Two coupled potential curves

(a) A particle on the line with two internal states has H = −d²/dx² + [[V₁, C], [C, V₂]] (ħ²/2m = 1), with V₁ = 4x² + x, V₂ = 4x² − 4x + 1 and C = x/2. Enclose its lowest energy E₀.
(b) As in (a), with C = x.
(c) As in (a), with C = 3x.

Bounds are rounded outwards (lower ones down, upper ones up). Gaps and percentages come from the rounded numbers as printed.

(a) Each channel obeys −d²/dx² ≥ W′ − W² with a W of its own. So with Uᵢ = Vᵢ + Wᵢ′ − Wᵢ², H ≥ E if U₁ > E and (U₁ − E)(U₂ − E) ≥ C² everywhere.

Take W₁ = W₂ = x, and E = 1/2. Then
  U₁ − E = 3x² + x + 1/2 = 3(x + 1/6)² + 5/12
  U₂ − E = 3x² − 4x + 3/2
  (U₁ − E)(U₂ − E) − C² = 9x⁴ − 9x³ + 7x²/4 − x/2 + 3/4 = (x − 2/3)²[9(x + 1/6)² + 57/44] + (9/44)(x + 5/9)²
so E₀ ≥ 1/2 = 0.5.

Take W₁ = 7x/4 + 1/4 and W₂ = 2x − 1, and E = 13/8. Then
  U₁ − E = 15x²/16 + x/8 + 1/16 = (1/16)(x + 1)² + 7x²/8
  U₂ − E = 3/8
  (U₁ − E)(U₂ − E) − C² = 13x²/128 + 3x/64 + 3/128 = (3/128)(x + 1)² + 5x²/64
so E₀ ≥ 13/8 = 1.625.

Upper bound. Put exp(−a(x − bᵢ)²/2) in channel i, with overlap exp(−a(b₁ − b₂)²/4). For a = 2, b₁ = −1/8 and b₂ = 1/2, the channels' energies are 1 + 1 − 1/16 = 31/16 and 1 + 1 = 2, and their coupling is 3e^(−25/128)/32. So E₀ ≤ 63/32 − √((1/32)² + 9e^(−25/64)/1024) < 1.886.

So 1.625 ≤ E₀ ≤ 1.886, a gap of 13% of the height above the lower adiabatic curve's minimum (1.94). Numerically (uncertified) E₀ ≈ 1.8715. On the same scale the lower bounds 0.500 and 1.625 miss it by 71% and 13%, and the upper by 0.75%.

(b) Take W₁ = W₂ = x − 1/4, and E = 1/2. Then
  U₁ − E = 3x² + 3x/2 + 7/16 = 3(x + 1/4)² + 1/4
  U₂ − E = 3x² − 7x/2 + 23/16
  (U₁ − E)(U₂ − E) − C² = 9x⁴ − 6x³ − 5x²/8 + 5x/8 + 161/256 = (x + 1/4)²[9(x − 7/12)² + 3/4] + (1/4)(x − 5/4)²
so E₀ ≥ 1/2 = 0.5.

Take W₁ = 3x/2 + 1/4 and W₂ = 2x − 1, and E = 5/4. Then
  U₁ − E = 7x²/4 + x/4 + 3/16 = (7/4)(x + 1/14)² + 5/28
  U₂ − E = 3/4
  (U₁ − E)(U₂ − E) − C² = 5x²/16 + 3x/16 + 9/64 = (1/16)(x + 3/2)² + x²/4
so E₀ ≥ 5/4 = 1.25.

For a = 2, b₁ = 0 and b₂ = 1/2, the channels' energies are 1 + 1 = 2 and 1 + 1 = 2, and their coupling is e^(−1/8)/4. So E₀ ≤ 2 − √(e^(−1/4)/16) = 2 − e^(−1/8)/4 < 1.78.

So 1.25 ≤ E₀ ≤ 1.78, a gap of 28% of the height above the lower adiabatic curve's minimum (1.90). Numerically (uncertified) E₀ ≈ 1.750. On the same scale the lower bounds 0.50 and 1.25 miss it by 66% and 26%, and the upper by 1.6%.

(c) Take W₁ = W₂ = x − 1/2, and E = −1/3. Then
  U₁ − E = 3x² + 2x + 13/12 = 3(x + 1/3)² + 3/4
  U₂ − E = 3x² − 3x + 25/12
  (U₁ − E)(U₂ − E) − C² = 9x⁴ − 3x³ − 11x²/2 + 11x/12 + 325/144 = 9(x² − x/6 − 1/3)² + (1/4)(x − 1/6)² + 5/4
so E₀ ≥ −1/3 > −0.334.

Take W₁ = x and W₂ = 3x/2 − 1, and E = 0. Then
  U₁ − E = 3x² + x + 1 = 3(x + 1/6)² + 11/12
  U₂ − E = 7x²/4 − x + 3/2
  (U₁ − E)(U₂ − E) − C² = 21x⁴/4 − 5x³/4 − 15x²/4 + x/2 + 3/2 = (x + 2/3)²[(21/4)(x − 11/14)² + 81/784] + (1849/1176)(x − 4/43)²
so E₀ ≥ 0.

For a = 2, b₁ = 2/3 and b₂ = 2/3, the channels' energies are 1 + 1 + 22/9 = 40/9 and 1 + 1 + 1/9 = 19/9, and their coupling is 2. So E₀ ≤ 59/18 − √((7/6)² + 4) = 59/18 − √193/6 < 0.963.

So 0.000 ≤ E₀ ≤ 0.963, a gap of 49% of the height above the lower adiabatic curve's minimum (1.95). Numerically (uncertified) E₀ ≈ 0.9154. On the same scale the lower bounds −0.334 and 0.000 miss it by 64% and 47%, and the upper by 2.4%.